Bosons at fillings 1/2, 3 and 6 of the n = 1 Landau level, above a metal gate

Spinless bosons on the infinite plane are confined to the n = 1 Landau level, with ν particles per flux quantum. Lengths are in magnetic lengths. A metal plane at distance 0.6 gives each charge an opposite image. The pair potential is v(r) = 1/r − 1/√(r² + 1.44), with transform v̂(k) = 2π(1 − exp(−1.2k))/k. The level's form factor is F = 1 − (1/2)x, with x = k². We bound ε, the least interaction energy per particle less the uniform mean field, in this projected model.

Bounds are rounded outwards: lower ones and their terms down, and upper ones (the trial states' energies) up. Gaps and percentages come from the printed numbers.

The guiding centres Rⱼ have a structure factor s = ⟨|Σⱼ exp(ik·Rⱼ)|²⟩/N ≥ 0, averaged over angles and without the mean density's peak. Write x = k² and [f] = ∫s f exp(−x/2) dx. A particle has on average aₘ = 2ν − 2(−1)ᵐ + [Lₘ] ≥ 0 partners of relative angular momentum m, with Laguerre's Lₘ(x). The statistics make aₘ = 0 for odd m. With U = (1 − (1/2)x)² v̂/(4π), ε = ε₀ + [U]/2, where ε₀ = −½∫U exp(−x/2) dx = −0.2469, rounded down. Since s ≥ 0, any W ≤ U has [W] ≤ [U]. A certificate is a W whose moment the constraints bound from below. Interval arithmetic proves each inequality for all x > 0.

ν = 1/2.
W = −0.046L₁ + 0.071L₂ + 0.005L₃ = 0.03 − 0.111x + 0.086x²/2 − 0.005x³/6 ≤ U

x | 0.5 | 1 | 2 | 3.2 | 7 | 10 | 15.5
U | 0.2275 | 0.0874 | 0 | 0.0889 | 1.132 | 2.473 | 5.735
W | −0.0149 | −0.0388 | −0.0267 | 0.0878 | 1.074 | 2.387 | 5.537

So [W] = 0.224 − 0.06ν + 0.071a₂, and ε ≥ −0.2469 + 0.0970 = −0.1499.

ν = 3.
W = −0.0311L₁ + 0.0376L₂ − 0.0085L₃ + 0.0014L₅ = −0.0006 − 0.0256x + 0.0261x²/2 − 0.0055x³/6 + 0.007x⁴/24 − 0.0014x⁵/120 ≤ U

x | 0.5 | 1 | 2.2 | 4 | 7 | 10 | 15.7
U | 0.2275 | 0.0874 | 0.0028 | 0.2273 | 1.132 | 2.473 | 5.870
W | −0.0102 | −0.0138 | 0.0027 | 0.1099 | 0.6494 | 1.882 | 5.859

So [W] = 0.1516 + 0.0012ν + 0.0376a₂, and ε ≥ −0.2469 + 0.0776 = −0.1693.

ν = 6.
W = −0.0176L₁ + 0.0235L₂ − 0.0136L₃ + 0.0017L₅ = −0.006 + 0.0029x − 0.0003x²/2 − 0.0034x³/6 + 0.0085x⁴/24 − 0.0017x⁵/120 ≤ U

x | 0.5 | 1 | 2.1 | 4 | 7 | 10 | 16.3
U | 0.2275 | 0.0874 | 0.0007 | 0.2273 | 1.132 | 2.473 | 6.281
W | −0.0046 | −0.0035 | 0.0005 | 0.0431 | 0.4248 | 1.566 | 6.248

So [W] = 0.106 + 0.012ν + 0.0235a₂, and ε ≥ −0.2469 + 0.0890 = −0.1579.

From above, a condensate with one vortex in each cell of area 2π has ε = νΣU(G²) exp(−G²/2), over nonzero reciprocal vectors. The triangular lattice's first shells, of six each, have G² = 4π/√3 times 1, 3 and 4, where U = 1.231, 10.43 and 16.92. The table sums all shells, unrounded, and its rhombic lattice is the best of 93 shapes tried.

State | ν = 1/2 | ν = 3 | ν = 6
triangular vortex lattice | 0.099 | 0.593 | 1.186
square vortex lattice | 0.090 | 0.539 | 1.078
rhombic vortex lattice, diagonals 1 : √27.5 | 0.026 | 0.152 | 0.304

Optimized lower bounds follow, first from the pair constraints up to a given m, and last with one group of them left out.

Constraints | ν = 1/2 | ν = 3 | ν = 6 | Time
s ≥ 0 alone | −0.247 | −0.247 | −0.247 | –
m ≤ 1 | −0.247 | −0.247 | −0.247 | 0.03 s
m ≤ 3 | −0.148 | −0.191 | −0.211 | 0.07 s
m ≤ 5 | −0.148 | −0.169 | −0.158 | 0.05 s
m ≤ 7 | −0.148 | −0.169 | −0.158 | 0.05 s
m ≤ 11 | −0.148 | −0.164 | −0.149 | 0.06 s
m ≤ 15 | −0.148 | −0.164 | −0.149 | 0.1 s
m ≤ 19 | −0.147 | −0.164 | −0.149 | 0.2 s
m ≤ 19 without the statistics' zeros | −0.170 | −0.247 | −0.247 | –
m ≤ 19 without aₘ ≥ 0 | −0.234 | −0.211 | −0.184 | –

With gaps relative to |ε₀|:
At ν = 1/2, −0.147 ≤ ε ≤ 0.026 (70%).
At ν = 3, −0.164 ≤ ε ≤ 0.152 (128%).
At ν = 6, −0.149 ≤ ε ≤ 0.304 (183%).

The first amplitudes at the relaxations' optima are uncertified, and 0 means under 0.0005.

m | 0 | 2 | 4 | 6
pseudopotential Vₘ | 0.207 | 0.145 | 0.0233 | 0.00979
ν = 1/2: aₘ with pair constraints | 0.36 | 0 | 6.99 | 0
in the best trial state | 1.62 | 1.01 | 2.81 | 3.53
ν = 3: aₘ with pair constraints | 10.45 | 0 | 20.56 | 19.57
in the best trial state | 9.73 | 6.09 | 16.85 | 21.18
ν = 6: aₘ with pair constraints | 23.09 | 0 | 34.87 | 41.23
in the best trial state | 19.45 | 12.18 | 33.70 | 42.35